Spectral gap of a quantum graph with eleven vertices and 19 wires

The wires are AD, AK, BC, BE, CD, CF, EG, EH, FH, FI, GH, GJ, GK, HJ, IK of length 1; AB, BJ, CE, DI of length 3. The Hamiltonian is −d²/dx², with ψ continuous and outgoing slopes that add up to zero at each vertex, so λ₁ = 0. Bound the gap λ₂. How far does it fall when a wire is cut at its midpoint?

Bounds are rounded outwards (lower ones down, upper ones up). Percentages and ratios come from the printed bounds.

No single cut disconnects the graph, so rearrangement compares it with a ring of the same length 27: λ₂ ≥ 4π²/729 ≥ 0.0541.

From above, take ψ linear on each wire, with A = 8, B = −3, C = 2, D = 9, E = −6, F = 1, G = −5, H = −6, I = 7, J = −8, K = 4.

wire | ℓ | ∫ψ′² | ∫ψ | ∫ψ²
AB | 3 | 121/3 | 15/2 | 49
AD | 1 | 1 | 17/2 | 217/3
AK | 1 | 16 | 6 | 112/3
BC | 1 | 25 | −1/2 | 7/3
BE | 1 | 9 | −9/2 | 21
BJ | 3 | 25/3 | −33/2 | 97
CD | 1 | 49 | 11/2 | 103/3
CE | 3 | 64/3 | −6 | 28
CF | 1 | 1 | 3/2 | 7/3
DI | 3 | 4/3 | 24 | 193
EG | 1 | 1 | −11/2 | 91/3
EH | 1 | 0 | −6 | 36
FH | 1 | 49 | −5/2 | 31/3
FI | 1 | 36 | 4 | 19
GH | 1 | 1 | −11/2 | 91/3
GJ | 1 | 9 | −13/2 | 43
GK | 1 | 81 | −1/2 | 7
HJ | 1 | 4 | −7 | 148/3
IK | 1 | 9 | 11/2 | 31
all | 27 | 1087/3 | 3/2 | 793

With its mean removed, λ₂ ≤ (1087/3)/(793 − (3/2)²/27) = 4348/9515 ≤ 0.4570.

On all such functions, ∫ψ′² − 0.45∫ψ² has the diagonal (1.583, 1.467, 2.433, 1.583, 2.433, 2.55, 3.4, 3.4, 1.583, 1.583, 2.55) and the off-diagonals −1.075 for ℓ = 1 and −0.5583 for ℓ = 3. Of its pivots 1.58, 1.27, 1.52, −0.539, 5.26, 2.82, 3.12, 2.56, 1.30, 0.432, 0.223, one is negative, so these functions' gap exceeds 0.45. The rest of a general ψ vanishes at the vertices, adds its energy without a cross term, and costs at least π²/9. By Cauchy–Schwarz, 1/λ₂ ≤ 1/0.45 + 9/π², so λ₂ ≥ 0.3190. Dividing the wires into equal elements, the same two arguments give:

length | nodes | lower | upper | width/upper | time
1 | 19 | 0.376 | 0.392 | 4.1% | 3 ms
1/2 | 46 | 0.3788 | 0.3826 | 0.99% | 4 ms
1/4 | 100 | 0.37933 | 0.38026 | 0.24% | 9 ms
1/8 | 208 | 0.37945 | 0.37969 | 0.063% | 40 ms

On a wire of length ℓ, a solution of energy k² is fixed by its end values, which allows an exact count. The number of levels below k² is Σ⌊kℓ/π⌋ plus the number of negative Gaussian pivots of the vertex matrix with diagonal Σ cot kℓ and off-diagonals −1/sin kℓ.

Here every kℓ is below π, so only the pivots count.

k | pivots, A to K | count
0.61603 | 2.54, 1.83, 2.32, −1.40, 7.69, 4.49, 5.20, 4.19, 1.97, 0.668, 0.00077 | 1
0.61604 | 2.54, 1.83, 2.32, −1.40, 7.69, 4.49, 5.20, 4.19, 1.97, 0.668, −0.00064 | 2

The count alone gives 0.379492 ≤ λ₂ ≤ 0.379506, and its lower bound is 7.0 times the first one.

A cut only removes a constraint, so it cannot raise λ₂. The same count is repeated for each wire.

cut | trial ψ at its vertices | new λ₂ ≥ | new λ₂ ≤ | change of midpoint
AB | 8, −3 | 0.27788 | 0.27789 | −27%
GK | −5, 4 | 0.23188 | 0.23189 | −39%
CE | 2, −6 | 0.33483 | 0.33484 | −12%
CD | 2, 9 | 0.24125 | 0.24126 | −36%
FH | 1, −6 | 0.27695 | 0.27696 | −27%
FI | 1, 7 | 0.27771 | 0.27772 | −27%
BC | −3, 2 | 0.29539 | 0.29541 | −22%
BJ | −3, −8 | 0.32954 | 0.32955 | −13%
AK | 8, 4 | 0.29655 | 0.29656 | −22%
BE | −3, −6 | 0.34588 | 0.34589 | −8.9%
GJ | −5, −8 | 0.34319 | 0.34320 | −9.6%
IK | 7, 4 | 0.32408 | 0.32409 | −15%
DI | 9, 7 | 0.36658 | 0.36659 | −3.4%
HJ | −6, −8 | 0.35205 | 0.35206 | −7.2%
AD | 8, 9 | 0.33661 | 0.33662 | −11%
CF | 2, 1 | 0.37944 | 0.37945 | −0.01%
EG | −6, −5 | 0.37584 | 0.37585 | −0.96%
GH | −5, −6 | 0.37873 | 0.37874 | −0.20%
EH | −6, −6 | 0.37902 | 0.37903 | −0.12%

Among these, the largest fall is 39%, for GK.